Weighted clusters for the spin-1/2 XY model on a six-coordinated hexagonal net, J = (−1, −1, −0.4), Δ = 0

Spins 1/2 sit on an infinite six-coordinated hexagonal net. Its 3D cell has six sites (A1 to A6), and A2(0,0,−1) is A2 shifted by (0,0,−1) cells. Each cell's 18 bonds form three symmetry classes:
class 1, J₁ = −1: A1–A2(0,0,−1), A1–A5(1,0,1), A2–A6, A3–A4(0,0,−1), A3–A6(−1,0,1), A4–A5 (making chains)
class 2, J₂ = −1: A1–A2, A1–A5(1,0,0), A2–A6(0,0,1), A3–A4, A3–A6(−1,0,0), A4–A5(0,0,1) (making chains)
class 3, J₃ = −0.4: A1–A4, A1–A6(0,1,0), A2–A3, A2–A5(0,−1,1), A3–A5(0,−1,0), A4–A6(0,1,1) (making chains)
H = Σ J (SˣᵢSˣⱼ + SʸᵢSʸⱼ + Δ SᶻᵢSᶻⱼ) counts each bond once, with Δ = 0 and ħ = 1. Bound the ground-state energy per site, e.

Bounds are rounded outwards (lower ones down, upper ones up). Unless stated otherwise, gaps and percentages come from the printed numbers.

Let t₁, t₂, t₃ be the means of ⟨SˣSˣ + SʸSʸ⟩ over each class and z₁, z₂, z₃ those of ⟨SᶻSᶻ⟩ over each class. Then e = −t₁ − t₂ − 0.4 t₃. One bond splits by its total Sᶻ, with levels −0.5, 0.5, 0 in classes 1 and 2; −0.2, 0.2, 0 in class 3. Term by term, e ≥ −2 × 0.5 − 0.2 = −1.2000.

Any state bounds e from above. These repeat a unit along the given cell vectors, perhaps with commuting or disjoint gates on top, so that interval arithmetic can evaluate them on the infinite lattice.
optimized unit | repeated by | e ≤
six unentangled spins | (1,0,0) (0,1,0) (0,0,1) | −0.6 + 10⁻⁶
six spins with 18 commuting gates exp(−iθSᶻSᶻ), one a bond, in local axes | (1,0,0) (0,1,0) (0,0,1) | −0.6339
one 16-site and one 2-site cluster | (1,1,−1) (1,0,1) (0,1,1) | −0.6261
one 12-site cluster joined by three 4-site gates | (1,0,0) (0,1,0) (0,0,2) | −0.6346

For Anderson's cluster bound, spread one cell's total couplings, −6 for t₁, −6 for t₂, −2.4 for t₃, 0 for z₁, 0 for z₂ and 0 for z₃, over the matching terms in a cluster, to make an operator W. Averaged over its symmetry copies, ⟨W⟩ = 6e in the ground state, so e ≥ λ/6 for its lowest eigenvalue λ. The weights can be tuned, and other terms added with weights that cancel over equivalent places, since neither changes that average. These are five of 38 clusters tried with tuned weights, each the best trade-off of bound and simplicity in its size range, except IV, picked as a weaker contrast:
I, A1 with its six neighbours: A1, A2, A5(1,0,0), A4, A6(0,1,0), A2(0,0,−1), A5(1,0,1)
II, A1 with its six neighbours and two further sites: A1, A2, A5(1,0,0), A4, A6(0,1,0), A2(0,0,−1), A5(1,0,1), A1(0,0,1), A1(0,0,−1)
III, A1 with its six neighbours and five further sites: A1, A2, A5(1,0,0), A6, A4(1,0,0), A3(1,0,0), A2(0,0,−1), A5(1,0,1), A4, A6(0,1,0), A1(0,0,1), A1(0,0,−1)
IV, a square with eight of its 16 neighbours: A1, A2, A3, A4, A1(0,0,1), A2(0,0,−1), A3(0,0,1), A4(0,0,−1), A5(0,−1,0), A6(0,1,0), A5(0,−1,1), A6(0,1,1)
V, A1 with its six neighbours and seven further sites: A1, A2, A5(1,0,0), A6, A4(1,0,0), A3(1,0,0), A2(0,0,−1), A5(1,0,1), A4, A6(0,1,0), A3, A3(1,1,0), A1(0,0,1), A1(0,0,−1)

The table has certified lower bounds on e, with the number of free weights in brackets. The gap is from a row's best bound to the best trial state's energy, relative to that energy's magnitude, 0.6346.
cluster | sites | bonds by class | equal weights | tuned weights | added pair terms | added four-site terms | gap | seconds
I | 7 | 2+2+2 | −0.7018 | none free | none free | none free | 11% | 0.1
II | 9 | 4+4+2 | −0.7210 | −0.6902 (4) | −0.6853 (8) | not run | 8.0% | 0.5
III | 12 | 6+8+2 | −0.7043 | −0.6797 (10) | −0.6732 (30) | not run | 6.1% | 3
IV | 12 | 4+2+10 | −0.7594 | −0.7433 (4) | −0.7387 (12) | not run | 16% | 2
V | 14 | 6+10+4 | −0.7027 | −0.6744 (14) | −0.6670 (52) | not run | 5.1% | 36
On V, tuned weights close 42% of the gap from −0.7027 and added pair terms 11%. The 9 sites of II beat the 12 of IV by 0.0534.

Number the sites of III from 1 to 12. Each row's terms share its weight evenly.
for | terms | equal weight | mean in a ground state of that W | tuned weight
t₁ | 1–7, 1–8 | −2 | 0.264 | −4.9
t₁ | 2–4, 3–5 | −2 | 0.295 | −0.5
t₁ | 2–11, 3–12 | −2 | 0.335 | −0.6
t₂ | 1–2, 1–3 | −1.5 | 0.237 | −4.9
t₂ | 4–6, 5–6 | −1.5 | 0.309 | −0.1
t₂ | 4–7, 5–8 | −1.5 | 0.279 | −0.5
t₂ | 7–12, 8–11 | −1.5 | 0.303 | −0.5
t₃ | 1–9, 1–10 | −2.4 | 0.310 | −2.4
z₁ | 1–7, 1–8 | 0 | −0.035 | −0.7
z₁ | 2–4, 3–5 | 0 | −0.068 | 0.4
z₁ | 2–11, 3–12 | 0 | −0.097 | 0.3
z₂ | 1–2, 1–3 | 0 | −0.022 | −0.7
z₂ | 4–6, 5–6 | 0 | −0.077 | −0.1
z₂ | 4–7, 5–8 | 0 | −0.054 | 0.4
z₂ | 7–12, 8–11 | 0 | −0.072 | 0.4
z₃ | 1–9, 1–10 | 0 | −0.062 | 0
Equal weights let t₂ be 0.237 on 1–2 but 0.309 on the equivalent 4–6. Tuning gives these two terms the weights −2.5 and −0.050, and both means become 0.286 in a mixture of the tuned W's lowest states. For total Sᶻ = 0, 1, 2, 3, 4, W's lowest levels are −4.0782, −4.0654, −3.9624, −3.7061, −3.2023, and no other sector goes below the least of them. With these rounded weights, interval Cholesky factorization proves W ≥ −4.0783, so e ≥ −0.6798. The table's −0.6797 comes from a separate certificate, with the weights tuned to seven decimals.

That optimum still tells apart operators that the lattice makes equivalent. Added terms equalize the sets (a), (b) and (c) in turn, each the best of up to four tried, using five of the 20 further free weights.
set | added terms | mean just before its turn | weight
(a) | SˣSˣ + SʸSʸ on 1–11, 1–12 | 0.240 | −1.04
(a) | SˣSˣ + SʸSʸ on 2–7, 3–8 | 0.262 | 1.04
(b) | SˣSˣ + SʸSʸ on 1–6 | 0.230 | −0.37
(b) | SˣSˣ + SʸSʸ on 2–5, 3–4 | 0.254 | 0.37
(c) | Sᶻ₂Sᶻ₃ | −0.025 | −0.23
(c) | Sᶻ₄Sᶻ₅ | −0.011 | 0.02
(c) | Sᶻ₅Sᶻ₁₁, Sᶻ₄Sᶻ₁₂ | −0.019 | 0
(c) | Sᶻ₆Sᶻ₈, Sᶻ₆Sᶻ₇ | −0.009 | 0.21
The 16 earlier weights are now −5.45, −1.05, 0.5, −5.92, 0.24, −0.58, 0.26, −2.4, −0.63, −0.51, 1.14, −1.36, 0.3, 0.11, 0.95, 0. With this rounding, W ≥ −4.0584, so e ≥ −0.6764, a gain of 0.0034. With unrounded weights, the three steps bring 61.8%, 28.7% and 9.5% of the gain. The table's −0.6732 comes from a separate certificate, with all 30 free weights tuned to seven decimals.

The best lower bound is the table's entry for V with added pair terms, whose certificate isn't printed. So −0.6670 ≤ e ≤ −0.6346, which is 0.0346 to 0.0670 below the unentangled state's −0.6. Quantum Monte Carlo on 768 sites at temperature 1/40 gives an uncertified −0.6390 ± 0.0002, 86% of the way from the lower bound to the upper.
uncertified mean | optimum of cluster V | best trial state | difference × coefficient in e
t₁ | 0.2833 | 0.2710 | 0.0123
t₂ | 0.2792 | 0.2717 | 0.0075
t₃ | 0.2611 | 0.2297 | 0.0126
z₁ | −0.0409 | −0.0325 | 0.0000
z₂ | −0.0395 | −0.0326 | 0.0000
z₃ | −0.0194 | 0.0000 | 0.0000
The last column adds up to 0.0324, which is cluster V's gap.

Retuning cluster III, without added terms, at other values of Δ gives these bounds, beside some of its uncertified means:
Δ | e ≥ | z₁ | z₂ | z₃
−0.6 | −0.7510 | −0.06 | −0.06 | −0.03
−0.4 | −0.7249 | −0.06 | −0.06 | −0.03
−0.2 | −0.7013 | −0.05 | −0.05 | −0.03
0.2 | −0.6600 | −0.04 | −0.04 | −0.03
0.4 | −0.6421 | −0.04 | −0.04 | −0.03
0.8 | −0.6120 | −0.03 | −0.03 | −0.02
Used as a trial state at another Δ, the original ground state has energy e + (−z₁ − z₂ − 0.4 z₃)(Δ), which can't be below that row's bound. Since e ≤ −0.6346, Δ = 0.8 gives z₁ + z₂ + 0.4 z₃ ≤ (−0.6120 + 0.6346)/(−0.8) ≤ −0.028 and Δ = −0.6 gives z₁ + z₂ + 0.4 z₃ ≥ (−0.7510 + 0.6346)/0.6 ≥ −0.194.